Can H₅⁴⁺ as a piece of the triangular lattice hold together at any size?

Nuclei 1–5, each of charge 1, are fixed in the xy plane at (0,1), (1,0), (1,2), (3,0) and (3,2), with x in units of 0.5a and y in units of 0.5a√3. An electron in ℝ³, at distances r₁, …, r₅ from them, has H = −½Δ − 1/r₁ − … − 1/r₅ in atomic units. Does its ground energy E(a), plus the nuclear repulsion, ever fall below hydrogen's −0.5? If the charges are multiplied by t, below which t* does some size fall under the scaled atom's −0.5t²?

Bounds are rounded outwards (lower ones down, upper ones up), with coefficients of −1/a² rounded up and sizes after "up to" rounded down. The gap comes from the printed bounds.

The point group C₂v makes the sites within {2,3} and {4,5} equivalent. The repulsion is u/a with u = 4/1 + 4/1.73 + 2/2, which with exact distances is between 7.3 and 7.31. So H₅⁴⁺ can be bound only where B = a(−0.5 − E) exceeds u.

Large a. For any vector field F, ‖∇ψ + Fψ‖² ≥ 0 shows that E is above the least value of W = potential + ½div F − ½F². Take F radial, of size Z(1 − r²/(0.5a)²), within 0.5a of each nucleus Z, and zero elsewhere. There the other charges Z′, at distances xa, attract by at most Φ/a + Gr/a², with Φ = Σ Z′/x and G = Σ Z′/(x(x − 0.5)). So W ≥ −Z²/2 − Φ/a − Gr/a² + (Z²r²/2 − 2Zr)/(0.5a)². Minimizing over r leaves −Z²/2 − Φ/a − (2 + 0.25G/Z)²/(0.5a²). Outside, W is harmonic, and it jumps up on leaving a sphere, so it is no lower. With exact distances and Φ and G rounded up, E is above the least of these:
site 1: Φ = 2/1 + 2/1.73 ≈ 3.16 and G = 2/(1×0.5) + 2/(1.73×1.23) ≈ 4.94, giving −0.5 − 3.16/a − 21/a²;
site 2: Φ = 2/1 + 1/1.73 + 1/2 ≈ 3.08 and G = 2/(1×0.5) + 1/(1.73×1.23) + 1/(2×1.5) ≈ 4.81, giving −0.5 − 3.08/a − 20.6/a²;
site 4: Φ = 1/1 + 2/1.73 + 1/2 ≈ 2.66 and G = 1/(1×0.5) + 2/(1.73×1.23) + 1/(2×1.5) ≈ 3.28, giving −0.5 − 2.66/a − 16/a².

Small a. E rises with a (Lieb–Simon) from the united atom's −12.5, so B ≤ u up to a = 7.3/12 ≥ 0.6. Birman–Schwinger floors carry that on. They keep 4 shells of Sturmians a site, and overstate the attraction by giving all later shells the next one's strength, 1/5:
E(0.6) ≥ −5.26 covers a ≤ 7.3/4.76, so up to 1.5.
E(1.5) ≥ −2.85 covers a ≤ 7.3/2.35, so up to 3.1.
E(3.1) ≥ −1.81 covers a ≤ 7.3/1.31, so up to 5.5.
From 5.5 on, the large-a formula gives B ≤ 7.0 ≤ 7.3. So no size of this H₅⁴⁺ is bound. With 1, 2 and 3 shells the steps only get to 1.7, 3.2 and 4.8. It takes 3 steps with 4 shells (80 ms) and 3 steps with 6 shells (0.2 s).

Charges times t, at size a/t, have t² times the energy and t³ times the repulsion, so t* = sup B/u. (Below it the cluster beats one atom and bare nuclei, though it may still break up in other ways.) The floors below use 12 shells, or where starred Neumann bracketing with a sphere around each nucleus. Between rows E rises, and a²E lies above its chord, being a minimum of functions linear in a. That gives a ceiling on B throughout the stretch from the row before. The last column, from Gaussians, is uncertified.
a | E ≥ | B ≤ | B ≤, throughout | B ≈
0.5 | −5.834 | 2.67 | 2.92 | 2.67
1 | −3.756 | 3.26 | 3.26 | 3.25
1.5 | −2.811 | 3.47 | 3.47 | 3.46
2 | −2.269 | 3.54 | 3.54 | 3.53
2.5 | −1.918 | 3.55 | 3.56 | 3.54
3 | −1.674 | 3.53 | 3.55 | 3.51
4 | −1.361 | 3.45 | 3.53 | 3.41
5 | −1.178 | 3.39 | 3.46 | 3.31
6 | −1.066 | 3.40 | 3.42 | 3.23
8 | −0.9500 | 3.60 | 3.61 | 3.17
10 | −0.8996 | 4.00 | 4.00 | 3.16
12 | −0.8761 | 4.52 | 4.52 | 3.16
15 | −0.8024* | 4.54 | 4.61 | 3.16
Beyond 15, the large-a formula gives B ≤ 4.56. At a = 2 a Sturmian trial function has E ≤ −2.262, so B reaches 3.52. The ceiling 4.61 comes from 12 ≤ a ≤ 15, where B is really about 3.16, so most of the slack there is in the floors. So 3.52/7.31 ≤ t* ≤ 4.61/7.3, or t* is in [0.481, 0.632], a gap of 31% of the lower end.